12 repelling beads joined by 11 springs into a tree

Classical beads a to l move in a plane. Each of the springs ab, bc, bi, bj, bk, bl, cd, de, ef, fg, fh has the energy r²/2, and each of the 66 pairs of beads adds −ln r, r being their distance. Springs can cross. Enclose the lowest energy E₀.

Bounds are rounded outwards (lower ones down, upper ones up), the best c down, and energies in other dimensions up. Unless stated otherwise, gaps come from the printed bounds, and shares of the gap are rounded so that they add up.

For any w > 0, −ln r ≥ m(w) − wr²/2 with m = (1 + ln w)/2, and equality at w = 1/r². Giving each pair a weight w leaves Σ m(w) plus a quadratic form in the positions, with the matrix Ω = L − L(w), where L is the springs' graph Laplacian and L(w) that of the weights. So Ω ⪰ 0 proves E₀ ≥ Σ m(w).

Equal weights. The degrees are 1, 6, 2, 2, 2, 3, 1, 1, 1, 1, 1, 1, and det(λ − L) = λ(λ − 1)⁵(λ⁶ − 17λ⁵ + 104λ⁴ − 284λ³ + 341λ² − 147λ + 12). Its lowest nonzero root, 0.1051, must cover the eigenvalue 12w of L(w), so w = 0.008758 (rounded down) and E₀ ≥ −123.35.

Paths. There are 11, 21, 9, 8, 7, 10 pairs at graph distances D = 1, 2, 3, 4, 5, 6. Try w = c/D². By Cauchy–Schwarz a pair's r² is at most D times the sum of r² along a shortest path, so it loads each spring there by c/D, shared equally among such paths. The loads, divided by c, are
bc: 1 + 6/2 + 6/3 + 6/4 + 7/5 + 10/6 = 10.5667
cd: 1 + 2/2 + 7/3 + 8/4 + 7/5 + 10/6 = 9.4
de: 1 + 2/2 + 4/3 + 8/4 + 7/5 + 10/6 = 8.4
ef: 1 + 3/2 + 3/3 + 3/4 + 7/5 + 10/6 = 7.3167
ab bi bj bk bl: 1 + 5/2 + 1/3 + 1/4 + 1/5 + 2/6 = 4.6167
fg fh: 1 + 2/2 + 1/3 + 1/4 + 1/5 + 5/6 = 3.6167
Loads up to 1 keep Ω ⪰ 0, so c ≈ 0.09464. The unrounded c gives m ≈ −0.6789, −1.3720, −1.7775, −2.0651, −2.2883, −2.4706 and E₀ ≥ −109.53. Testing Ω directly allows c = 0.1336, for −98.15.

Free weights. E is convex in the Gram matrix of the beads, so its minimum in 11 dimensions is easy to find, and its unrounded distances give the best w, here rounded down.
pairs | D | r | w | m | r in 2D
ab bi bj bk bl | 1 | 1.934 | 0.267 | −0.1603 | 1.58–2.10
bc | 1 | 3.748 | 0.0711 | −0.8218 | 3.83
cd | 1 | 3.290 | 0.0923 | −0.6914 | 3.31
de | 1 | 3.016 | 0.109 | −0.6082 | 3.02
ef | 1 | 2.794 | 0.128 | −0.5279 | 2.80
fg fh | 1 | 1.661 | 0.362 | −0.0081 | 1.66
ac ci cj ck cl | 2 | 4.896 | 0.0417 | −1.0886 | 3.69–5.93
ai aj ak al ij ik il jk jl kl | 2 | 2.766 | 0.13 | −0.5201 | 1.75–3.57
bd | 2 | 7.038 | 0.0201 | −1.4535 | 7.14
ce | 2 | 6.306 | 0.0251 | −1.3424 | 6.33
df | 2 | 5.810 | 0.0296 | −1.2600 | 5.82
eg eh | 2 | 4.253 | 0.0552 | −0.9484 | 4.26
gh | 2 | 1.947 | 0.263 | −0.1678 | 1.95
ad di dj dk dl | 3 | 8.055 | 0.0154 | −1.5867 | 6.85–9.24
be | 3 | 10.054 | 0.00989 | −1.8081 | 10.16
cf | 3 | 9.100 | 0.012 | −1.7114 | 9.13
dg dh | 3 | 7.222 | 0.0191 | −1.4790 | 7.23
ae ei ej ek el | 4 | 11.019 | 0.00823 | −1.9000 | 9.82–12.27
bf | 4 | 12.848 | 0.00605 | −2.0538 | 12.96
cg ch | 4 | 10.491 | 0.00908 | −1.8508 | 10.52
af fi fj fk fl | 5 | 13.784 | 0.00526 | −2.1238 | 12.59–15.06
bg bh | 5 | 14.227 | 0.00494 | −2.1552 | 14.34
ag ah gi gj gk gl hi hj hk hl | 6 | 15.152 | 0.00435 | −2.2188 | 13.85–16.44
Ω has the diagonal 0.134, 4.548, 1.573, 1.634, 1.576, 2.074, 0.265, 0.265, 0.134, 0.134, 0.134, 0.134, and exact elimination finds only the positive pivots 0.134, 0.530, 0.634, 0.666, 0.627, 1.09, 0.001, 0.0003, 0.003, 0.002, 0.002. So E₀ ≥ −87.02. Weights of 14 digits (0.01 s) give −86.96, and with the best of 150 descents in 2D,
−86.96 ≤ E₀ ≤ −85.67.

Relative to the spring energy, which the virial theorem fixes at 33, the gap is 114% with equal weights, 72% with paths, 38% with the best c and 3.9% with free weights. The relaxed optimum spans 6 dimensions (numerically), with Σx² = 456, 3.83, 3.83, 3.83, 3.83, 1.90 along its principal axes. The trial has Σx² = 466, 11.4. Of the gap, from unrounded values, 0.6% is the quadratic form Ω, and the tangents lose 99.4%, led by the rows of ai (62.2%), ac (15.3%) and ab (6.7%). The best energies found in 1D (−80.46) and in 3D (−86.56) obey the same bound.